A moment hierarchy for spins 3/2 on a tube of 5 stacked pentagons

All 25 sites have spin s = 3/2. H = Σ J Sᵢ·Sⱼ over 45 bonds:
J = 2 on the path 1–2–…–5, the path 6–7–…–10, the path 11–12–…–15, the path 16–17–…–20, the path 21–22–…–25, 1–5, 6–10, 11–15, 16–20, 21–25
J = 1 on 1–6, 2–7, 3–8, 4–9, 5–10, 6–11, 7–12, 8–13, 9–14, 10–15, 11–16, 12–17, 13–18, 14–19, 15–20, 16–21, 17–22, 18–23, 19–24, 20–25
It has 1.1×10¹⁵ states and 20 site symmetries. Enclose its ground-state energy E₀.

Bounds are rounded outwards (lower ones down, upper ones up). Gaps and percentages come from the printed bounds.

Luttinger–Tisza. As a matrix, J + diag(μ) ⪰ 0 for μ = 4.24 on {1…5,21…25} and 5.24 on {6…20}. Then H + ½Σ μSᵢ² is a sum of squares, and E₀ ≥ −½Σ μ s(s+1) = −½(10×4.24×3.75 + 15×5.24×3.75) ≥ −226.88. With s² instead, unentangled states have ⟨H⟩ ≥ −136.13.

Or split H into solvable pieces and their symmetry images, and add up the minima. S(A) sums the spins on the sites A:
  S₁·S(2,5,6) ≥ −(3/2)×(9/2 + 1) = −8.25 [10 images]
  S₆·S(7,10,11) ≥ −(3/2)×(9/2 + 1) = −8.25 [10 images]
  S₁₁·S(12,15) ≥ −(3/2)×(3 + 1) = −6; likewise S₁₂·S(11,13), S₁₃·S(12,14), S₁₄·S(13,15) and S₁₅·S(11,14)
Pairs in several pieces get their full J: 2×1 = 2 on 1–2, 6–7, 11–12 (and pairs equivalent by symmetry). So E₀ ≥ −10×8.25 − 10×8.25 − 5×6 = −195. Luttinger–Tisza's optimum would make S₁·S(2,5,6) ≈ −9.8, below its minimum.

Matrix-product states of spin 1/2 keeping 10, 30, 100 and 300 multiplets (50 s) certify E₀ ≤ −157.48, −159.76, −160.19 and −160.22. From below, minimize ⟨H⟩ over moments that obey ⟨O†O⟩ ≥ 0 for O in a growing span of operators, and two commutator conditions that any ground state meets. Quadratics are Sᵢ·Sⱼ, Sᵢ×Sⱼ and the symmetric traceless tensors SᵢᵃSⱼᵇ (also with i = j). Gaps are relative to the best trial energy, −160.22:
  the identity and the 25 spins, which is Luttinger–Tisza with the best μ (24 moments, <0.1 s): E₀ ≥ −226.70, gap 41%
  + quadratics on the 45 bonds (286 moments, 0.2 s): E₀ ≥ −166.42, gap 3.9%
  + quadratics on 125 pairs within distance 2 (1176 moments, 3 s): E₀ ≥ −165.27, gap 3.2%
  + quadratics on all 300 pairs (2442 moments, 30 s): E₀ ≥ −164.57, gap 2.7%
  + ⟨[H, Sᵢ·Sⱼ×Sₖ]⟩ = 0 (2442 moments, 29 s): E₀ ≥ −164.41, gap 2.6%
  + ⟨[O†, [H, O]]⟩ ≥ 0 (2442 moments, 91 s): E₀ ≥ −163.60, gap 2.1%
So −6.544 ≤ E₀/25 ≤ −6.408. Entanglement gains at least −136.13 + 160.22 = 24.09, and the enclosure's width, 3.38, is 14% of that.

The quadratics gain 62.13 in reaching −164.57. That bound falls to −170.52 (10% of the gain lost) without Sᵢ·Sⱼ, falls to −199.88 (57% of the gain lost) without Sᵢ×Sⱼ and falls to −164.65 (under 1% of the gain lost) without the tensors.

Uncertified mean ⟨Sᵢ·Sⱼ⟩ in the last relaxation (trial state in brackets), for 135 of the 300 pairs:
  distance 1: −2.40 (−2.35) on 10 pairs like 1–2, −2.37 (−2.34) on 10 pairs like 1–6, −2.29 (−2.24) on 10 pairs like 6–7, −2.30 (−2.28) on 10 pairs like 6–11, −2.30 (−2.24) on 5 pairs like 11–12
  distance 2: 0.70 (0.68) on 10 pairs like 1–3, 1.69 (1.65) on 20 pairs like 1–7
  distance 3: −0.64 (−0.63) on 20 pairs like 1–8
  distance 4: 0.54 (0.53) on 20 pairs like 1–13
  distance 5: −0.47 (−0.48) on 20 pairs like 1–18
The pieces' gap of 22% arises as the trial state's unrounded correlations give S₁·S(2,5,6) ≈ −7.0 against −8.25, S₆·S(7,10,11) ≈ −6.8 against −8.25 and S₁₁·S(12,15) ≈ −4.5 against −6.

With ⟨H⟩ at most the trial energy, quadratics and commutators certify that in any ground state ⟨Sᵢ·Sⱼ⟩, averaged over the 10 pairs like 6–7, is in [−2.4, −2.07], out of [−3.75, 2.25]. Likewise S(S+1) ≤ 16.5, so the total spin is at most 7/2.